Lower bounds from smaller clusters, for charges (+5, −1, −1, −1, −2) of masses (3, 1.5, 1.5, 1.5, 1) in a plane

Five point charges move in a continuous plane, with H = Σ pᵢ²/2mᵢ + Σᵢ<ⱼ qᵢqⱼ/rᵢⱼ and ħ = 1. Particles 1 to 5 have charges +5, −1, −1, −1, −2 and masses 3, 1.5, 1.5, 1.5, 1. E is the bottom of the spectrum, at zero total momentum. No exclusion principle is imposed, as if identical particles were bosons or all had different internal states. Labels such as 12 name groups of particles. Bound E by splitting H.

Bounds are rounded outwards (lower ones down, upper ones up). Gaps, and percentages of them, come from the printed numbers.

If H is split into pieces, E is at least the sum of their ground energies. An attraction −g/r with kinetic energy νk²/2, where the momentum k is conjugate to the separation, has the ground energy −2g²/ν. An isolated pair has ν = 1/mᵢ + 1/mⱼ:
attracting pairs | g | ν | energy alone
12, 13, 14 | 5 | 1 | −50
15 | 10 | 4/3 | −150

Drop the repulsions (23, 24, 25, 34, 35, 45) and divide each particle's kinetic energy equally among its attractions. Rounded down, the pairs get ν₁₂ = ν₁₃ = ν₁₄ = 0.75; ν₁₅ = 13/12, so E ≥ −2[3 × 25/0.75 + 100/(13/12)] ≥ −384.62. Better, particle 1 gives all to 15. Then ν₁₂ = ν₁₃ = ν₁₄ = 2/3; ν₁₅ = 4/3, and E ≥ −2[3 × 25/(2/3) + 100/(4/3)] = −375.00.

At zero total momentum p₁ can be eliminated, and any combination Σcₙpₙ with cⱼ − cᵢ = 1 (and c₁ = 0) is conjugate to the separation of i and j. A semidefinite program picks
k₁₂ = p₂ + 0.149p₃ + 0.149p₄ + 0.088p₅, ν₁₂ = 0.918
k₁₃ = 0.149p₂ + p₃ + 0.149p₄ + 0.088p₅, ν₁₃ = 0.918
k₁₄ = 0.149p₂ + 0.149p₃ + p₄ + 0.088p₅, ν₁₄ = 0.918
k₁₅ = 0.174p₂ + 0.174p₃ + 0.174p₄ + p₅, ν₁₅ = 1.309
To three decimals, Σνk² is 0.998p₂² + 0.998p₃² + 0.998p₄² + 1.33p₅² + 0.667p₂·p₃ + 0.667p₂·p₄ + 0.665p₂·p₅ + 0.667p₃·p₄ + 0.665p₃·p₅ + 0.665p₄·p₅, and twice the kinetic energy is p₂² + p₃² + p₄² + 1.333p₅² + 0.667p₂·p₃ + 0.667p₂·p₄ + 0.667p₂·p₅ + 0.667p₃·p₄ + 0.667p₃·p₅ + 0.667p₄·p₅. Unrounded, the latter minus the former is positive semidefinite. So E ≥ −2[3 × 25/0.918 + 100/1.309] ≥ −316.19.

A triple can also keep part of a repulsion. Each takes a positive part of the kinetic form, which fixes its three ν (rounded here, with their shares of the isolated values; the rest of each is spent in triples that lack that pair). Its energy is at least inf (hφ)/φ for its Hamiltonian h and any φ > 0 (Barta). Here log φ is a polynomial of 255 terms in compactified distances, and Bernstein expansions verify the infimum. With optimized shares:
123 (and likewise 124, 134): potential −1.175/r₁₂ − 1.175/r₁₃ + 1/r₂₃, with ν₁₂ = 0.2524 (25%), ν₁₃ = 0.2524 (25%), ν₂₃ = 0.2284 (17%). Its pair 12 alone would have −10.94, and the triple is above −13.447.
125 (and likewise 135, 145): potential −2.65/r₁₂ − (10/3)/r₁₅ + 2/r₂₅, with ν₁₂ = 0.4681 (47%), ν₁₅ = 0.4439 (33%), ν₂₅ = 0.5256 (32%). Its pair 15 alone would have −50.06, and the triple is above −56.044.
So E ≥ −3 × 13.447 − 3 × 56.044 ≥ −208.48.

From above, 300 correlated Gaussians give E ≤ −202.10, in ball arithmetic. Relative to that energy:
pieces | E ≥ | gap | seconds
pairs, equal shares | −384.62 | 90% | –
pairs, tuned shares | −375.00 | 86% | –
pairs, mixed momenta | −316.19 | 56% | 0.03
triples | −208.48 | 3.2% | 110
Thus −208.48 ≤ E ≤ −202.10, from the row for triples. Triples close 94% of the gap that pairs leave.

The rest is uncertified. The triples' own trial energies add up to −206.79, so up to about 26% of their gap comes from bounding them, and the rest from the splitting. With the repulsions dropped, the best triples would give about −314. In the Gaussian state the repulsion is 22.4 (23, 24, 34) and 60.6 (25, 35, 45), or 73% of the pairs' gap of 114.09. Each triple's mean in that state exceeds its bound. The last column is the loss, relative to |E|, of the best splitting without that triple and its copies.
triple | mean | excess, over all copies | loss without it
123 (×3) | −12.668 | 2.337 | 12%
125 (×3) | −54.701 | 4.029 | 35%

The relaxations' optimal ⟨1/r⟩, beside the Gaussian state's:
pairs | coupling | pairs' optimum | triples' optimum | Gaussians
12, 13, 14 | −5 | 21.8 | 14 | 13.8
15 | −10 | 30.6 | 28 | 28.0
23, 24, 34 | +1 | dropped | 6.6 | 7.47
25, 35, 45 | +2 | dropped | 9.4 | 10.1